A strict-correlation bound on the ground state of four electrons hopping on 7 sites of a body-centred cubic lattice

A finite lattice model has four spin-polarized electrons, at most one per site. With coordinates in units of 1/√3, the sites are A (1,1,0), B (0,0,1), C (1,1,2), D (3,1,2), E (2,0,3), F (4,0,3), G (3,1,4). The screened pair energy 200 exp(−r/5)/r is rounded to w = 164, 137, 88, 71, 48, 46 at squared distances r² = 1, 4/3, 8/3, 11/3, 19/3, 20/3. With n_i counting the particles on site i, the Hamiltonian is Ĥ = T + W, where W is the total repulsion and T hops with amplitude −t = −15 along the bonds AB, BC, CE, DE, DF, EG, FG. E₀ is its lowest eigenvalue.

Bounds are rounded outwards (lower ones down, upper ones up). Gaps come from the printed numbers.

The pair energies are
    B   C   D   E   F   G
A 164 137  88  71  48  46
B     164  71  88  46  48
C         137 164  71  88
D             164 164 137
E                 137 164
F                     164

Upper bounds. Without hopping, the best configuration (list of occupied sites) is ABFG, with repulsion 164 + 48 + 46 + 46 + 48 + 164 = 516, so E₀ ≤ 516. A trial vector from diagonalizing 35 states gives E₀ ≤ 500.66, with ⟨n⟩ = A 1.00, B 0.89, C 0.11, D 0.08, E 0.09, F 0.92, G 0.91. Gaps are relative to the 15.34 that hopping gains.

Lower bounds. For any potential u, Ĥ = (T + Σ u_i n_i) + (W − Σ u_i n_i). The first part describes free fermions, and is at least the sum of its lowest filled levels, which are rounded down here. The second is classical, and is at least its minimum over the 35 configurations.
1. Take u = 0. The filled levels sum to −32.84 − 21.22 − 6.86 + 0.00 = −60.92. The classical minimum is 516, at ABFG. So E₀ ≥ 455.08 (gap 297%).
2. Take the mean field of the trial occupations, Σ_{j≠i} w_ij ⟨n_j⟩, rounded and shifted: u = (0, 22, 194, 197, 196, 11, 15). The filled levels sum to −7.84 − 3.36 + 26.90 + 28.52 = 44.22. The classical minimum is 761 − 587 = 174, at ACDE. So E₀ ≥ 218.22 (gap 1841%).
3. Maximize over u, which is Kohn–Sham theory with the strictly correlated functional, and round: u = (0, 27, 65, 63, 70, 25, 32). The filled levels sum to −7.27 + 7.69 + 27.89 + 38.44 = 66.75. The classical minimum is 554 − 122 = 432, at ABDG (tied with ABEF, ABFG, ACFG and BCFG). So E₀ ≥ 498.75 (gap 12%).

Before u is rounded, mixtures of the free ground states and of the classical minima share one density, A 0.99, B 0.85, C 0.16, D 0.10, E 0.15, F 0.90, G 0.85 (uncertified). The determinant of the filled levels is itself a trial state, with energy at most 503.7. The gap of 1.91 has two sources: the trial vector lies 1.06 above step 3's sum of levels and 0.85 above its classical minimum. Eight of the vector's likeliest configurations are
configuration | repulsion W | Σu | W − Σu above its minimum | probability
ABFG | 164 + 48 + 46 + 46 + 48 + 164 = 516 | 84 | 0 | 0.725
ACFG | 137 + 48 + 46 + 71 + 88 + 164 = 554 | 122 | 0 | 0.095
ABEF | 164 + 71 + 48 + 88 + 46 + 137 = 554 | 122 | 0 | 0.083
ABDG | 164 + 88 + 46 + 71 + 48 + 137 = 554 | 122 | 0 | 0.075
ACEF | 137 + 71 + 48 + 164 + 71 + 137 = 628 | 160 | 36 | 0.0054
ACDG | 137 + 88 + 46 + 137 + 88 + 137 = 633 | 160 | 41 | 0.0049
BCFG | 164 + 46 + 48 + 71 + 88 + 164 = 581 | 149 | 0 | 0.0042
ABDE | 164 + 88 + 71 + 71 + 88 + 164 = 646 | 160 | 54 | 0.0036

Changing the hopping, with u optimized anew and each gap relative to that hopping's gain:
t | E₀ ≥, with u = 0 | E₀ ≥, best u | E₀ ≤ | gap
3 | 503.8 | 515.2900 | 515.2952 | 0.74%
10 | 475.4 | 508.195 | 508.685 | 6.7%
15 | 455.0 | 498.75 | 500.66 | 12%
30 | 394.2 | 456.42 | 466.38 | 20%
100 | 110.0 | 209.87 | 228.01 | 6.3%
300 | −702.0 | −590.21 | −570.31 | 1.8%